Testing eleven moments of five fermion modes

The c are fermion operators, and n = c†c. Does any state have these means?
  (a) ⟨n₂⟩ = 0.55, ⟨n₃⟩ = 0.5, ⟨n₄⟩ = 0.7, ⟨n₁n₄⟩ = 0.3, ⟨n₂n₄⟩ = 0.25, ⟨n₃n₅⟩ = 0.25, ⟨c†₁c₄⟩ = 0.2, ⟨c†₂c₄⟩ = −0.4, ⟨c†₃c₅⟩ = −0.2, ⟨c†₁c†₃c₅c₄⟩ = −0.2, ⟨c†₂c†₅c₄c₃⟩ = −0.2
  (b) ⟨n₂⟩ = 0.5, ⟨n₃⟩ = 0.3, ⟨n₄⟩ = 0.3, ⟨n₁n₄⟩ = 0.2, ⟨n₂n₄⟩ = 0.25, ⟨n₃n₅⟩ = 0.2, ⟨c†₁c₄⟩ = −0.1, ⟨c†₂c₄⟩ = −0.4, ⟨c†₃c₅⟩ = 0.2, ⟨c†₁c†₃c₅c₄⟩ = 0.1, ⟨c†₂c†₅c₄c₃⟩ = 0
  (c) ⟨n₂⟩ = 0.44, ⟨n₃⟩ = 0.34, ⟨n₄⟩ = 0.66, ⟨n₁n₄⟩ = 0.18, ⟨n₂n₄⟩ = 0.28, ⟨n₃n₅⟩ = 0.08, ⟨c†₁c₄⟩ = −0.42, ⟨c†₂c₄⟩ = 0.1, ⟨c†₃c₅⟩ = −0.16, ⟨c†₁c†₃c₅c₄⟩ = 0.1, ⟨c†₂c†₅c₄c₃⟩ = −0.2
  (d) ⟨n₂⟩ = 0.6, ⟨n₃⟩ = 0.6, ⟨n₄⟩ = 0.6, ⟨n₁n₄⟩ = 0.36, ⟨n₂n₄⟩ = 0.24, ⟨n₃n₅⟩ = 0.36, ⟨c†₁c₄⟩ = −0.2, ⟨c†₂c₄⟩ = −0.16, ⟨c†₃c₅⟩ = −0.04, ⟨c†₁c†₃c₅c₄⟩ = 0.08, ⟨c†₂c†₅c₄c₃⟩ = 0.04

(a) For A = x₁ + x₂·c†₁c₄ + x₃·c†₄c₂ + x₄·c†₅c₃ with real x, every state has ⟨A†A⟩ = xᵀMx ≥ 0 (the G condition). Here Mᵢⱼ is the real part of ⟨Oᵢ†Oⱼ⟩, for the operators O in A. The given means are real, so the adjoint of each operator has the same mean:
  M₁₁ = 1; M₁₂ = ⟨c†₁c₄⟩; M₁₃ = ⟨c†₂c₄⟩; M₁₄ = ⟨c†₃c₅⟩
  M₂₂ = ⟨n₄⟩ − ⟨n₁n₄⟩; M₂₃ = 0; M₂₄ = ⟨c†₁c†₃c₅c₄⟩
  M₃₃ = ⟨n₂⟩ − ⟨n₂n₄⟩; M₃₄ = −⟨c†₂c†₅c₄c₃⟩
  M₄₄ = ⟨n₃⟩ − ⟨n₃n₅⟩
With the given numbers, M = [[1, 0.2, −0.4, −0.2], [0.2, 0.4, 0, −0.2], [−0.4, 0, 0.3, 0.2], [−0.2, −0.2, 0.2, 0.25]]. No principal 2 × 2 minor is negative. Completing squares,
  20xᵀMx = 2(x₁ + 2x₂ − x₄)² + (2/3)(−4x₁ + 3x₃ + 2x₄)² + (1/3)(10x₁ + x₄)² − 26x₁².

The squared forms are independent, so a negative coefficient makes xᵀMx negative for some x, and no state has these means. For example, A = 1 − 2c†₁c₄ + 3c†₄c₂ − 3c†₅c₃ demands 1 + 9⟨n₂⟩ + 9⟨n₃⟩ + 4⟨n₄⟩ − 4⟨c†₁c₄⟩ + 6⟨c†₂c₄⟩ − 6⟨c†₃c₅⟩ − 4⟨n₁n₄⟩ − 9⟨n₂n₄⟩ − 9⟨n₃n₅⟩ + 12⟨c†₁c†₃c₅c₄⟩ + 18⟨c†₂c†₅c₄c₃⟩ ≥ 0, but 1 + 9·0.55 + 9·0.5 + 4·0.7 − 4·0.2 + 6·(−0.4) − 6·(−0.2) − 4·0.3 − 9·0.25 − 9·0.25 + 12·(−0.2) + 18·(−0.2) = −0.45.

(b) With the given numbers, M = [[1, −0.1, −0.4, 0.2], [−0.1, 0.1, 0, 0.1], [−0.4, 0, 0.25, 0], [0.2, 0.1, 0, 0.1]]. Completing squares,
  20xᵀMx = (1/5)(−8x₁ + 5x₃)² + 2(−x₁ + x₂ + x₄)² + (2/65)(13x₁ + 15x₄)² − (90/13)x₄².

No state has these means: A = 1 + c†₁c₄ + c†₄c₂ − 2c†₅c₃ demands 1 + ⟨n₂⟩ + 4⟨n₃⟩ + ⟨n₄⟩ + 2⟨c†₁c₄⟩ + 2⟨c†₂c₄⟩ − 4⟨c†₃c₅⟩ − ⟨n₁n₄⟩ − ⟨n₂n₄⟩ − 4⟨n₃n₅⟩ − 4⟨c†₁c†₃c₅c₄⟩ + 4⟨c†₂c†₅c₄c₃⟩ ≥ 0, but 1 + 0.5 + 4·0.3 + 0.3 + 2·(−0.1) + 2·(−0.4) − 4·0.2 − 0.2 − 0.25 − 4·0.2 − 4·0.1 = −0.45.

(c) With the given numbers, M = [[1, −0.42, 0.1, −0.16], [−0.42, 0.48, 0, 0.1], [0.1, 0, 0.16, 0.2], [−0.16, 0.1, 0.2, 0.26]]. Completing squares,
  50xᵀMx = (1/8)(5x₁ + 8x₃ + 10x₄)² + (1/8)(−57x₁ + 20x₂ + 2x₄)² − (1/104)(−243x₁ + 52x₂)² + (21687/104)x₁².

No state has these means: A = 1 − 3c†₄c₂ + 2c†₅c₃ demands 1 + 9⟨n₂⟩ + 4⟨n₃⟩ − 6⟨c†₂c₄⟩ + 4⟨c†₃c₅⟩ − 9⟨n₂n₄⟩ − 4⟨n₃n₅⟩ + 12⟨c†₂c†₅c₄c₃⟩ ≥ 0, but 1 + 9·0.44 + 4·0.34 − 6·0.1 + 4·(−0.16) − 9·0.28 − 4·0.08 + 12·(−0.2) = −0.16.

(d) With the given numbers, M = [[1, −0.2, −0.16, −0.04], [−0.2, 0.24, 0, 0.08], [−0.16, 0, 0.36, −0.04], [−0.04, 0.08, −0.04, 0.24]]. Completing squares,
  25xᵀMx = (1/6)(−5x₁ + 6x₂ + 2x₄)² + (1/9)(−4x₁ + 9x₃ − x₄)² + (1/423)(2x₁ + 47x₄)² + (5371/282)x₁².

No square has a negative coefficient, which proves nothing by itself. But the means are those of −2|11100⟩ − 2|11010⟩ + |11001⟩ + |10110⟩ + |10101⟩ − 2|10011⟩ + |01110⟩ + 2|01101⟩ + |01011⟩ + 2|00111⟩ (created in the order of the modes), of squared norm 25.